Ring puckering of 2-methyleneoxetane

Let x measure the puckering of the four-membered ring in 2-methyleneoxetane (SMILES C=C1CCO1), as mass-weighted distance from planarity along a relaxed path, in units of 1.3 √u Å. In cm⁻¹, on the whole line,

H = −9.97 d²/dx² + V, V = 320.4x² + 74.2x⁴.

V was fitted to MP2/def2-TZVP energies for |x| ≤ 1.3 (rms error 0.6 cm⁻¹); the rounded numbers define H. Bound the lowest even and odd levels, E₀ and E₁, and their difference δ. All claims are about this model, not about experiment.

Bounds, including derived ones and any figure marked "at most", are rounded outwards (lower ones down, upper ones up). Widths, ratios and the percentage come from the printed numbers.

V has a single minimum, at x = 0, with harmonic quantum 113.0. A tangent to V as a function of x² is an oscillator that lies under it:

V ≈ −0.601 + 333.756x² + 74.2(x² − 0.09)².

Dropping the last term gives E₀ ≥ 57.08, from −0.601 + √(9.97·333.756). That falls short of the best upper bound below by 1.8% of the zero-point energy, 58.14. The tangent at x² = 0.3 gives E₁ ≥ 174.27, from −6.678 + 3√(9.97·364.92).

Bazley and Fox keep part of what was dropped: R² ≥ RPR for any projector P. For that take

V = −49.89208 + 442.088x² + 74.2(x² − 0.82)².

Its oscillator has states |n⟩ at −49.89208 + 66.3899(2n + 1), and R = x² − 0.82 has ⟨n|R|n⟩ = 0.07509(2n + 1) − 0.82 and ⟨n + 2|R|n⟩ = 0.07509√((n + 1)(n + 2)). The rest of V is 74.2R². With P on the first N states of a given parity, only finitely many levels move. For N = 1, R|0⟩ = −0.7449|0⟩ + 0.1062|2⟩, so the even block is

[57.67, −5.87; −5.87, 282.89],

with lowest eigenvalue at least 57.51; the first unmoved even level is 547.6. The smaller of the two bounds E₀, and is already above the tangent bound. Upper ends in the table are Ritz values in the same N + 1 states.

N | E₀ | E₁ | δ | width/final δ | time
1 | [57.51, 58.15] | [175.2, 177.5] | [117.0, 120.0] | 0.025 | 5 ms
2 | [58.1349, 58.1433] | [177.400, 177.422] | [119.256, 119.288] | 0.00027 | 5 ms
3 | [58.14302, 58.14317] | [177.4196, 177.4210] | [119.2764, 119.2780] | 1.3×10⁻⁵ | 8 ms
4 | [58.1431632, 58.1431661] | [177.4209492, 177.4209564] | [119.27778, 119.27780] | 1.7×10⁻⁷ | 7 ms
5 | [58.14316587, 58.14316605] | [177.4209545, 177.4209564] | [119.27778, 119.27780] | 1.7×10⁻⁷ | 8 ms

The two brackets separate at N = 1. At N = 2 the lower bound on E₀ is off by at most 0.0083 and the upper one by at most 0.00014. The last row also gives E₂ in [302.32842, 302.32844] and E₃ in [432.25112, 432.25121]. So the fundamental of 2-methyleneoxetane is 1.056 times the harmonic one, and the next spacing, in [124.907463, 124.907486], is provably larger than δ.

With the same V and other masses, and R chosen afresh for each:

change | kinetic coefficient | N | E₀ | δ | lower end/119.27778
D for H throughout | 7.32 | 5 | [49.6311, 49.6312] | [101.49, 101.50] | 0.851
T for H throughout | 5.92 | 5 | [44.5295, 44.5296] | [90.888, 90.889] | 0.762

Gaps and ratios use the printed bounds unless stated. Intermediate decimals and uncertified values are each rounded from full precision. The final bounds are the row N = 5, and the worked block is the row N = 1.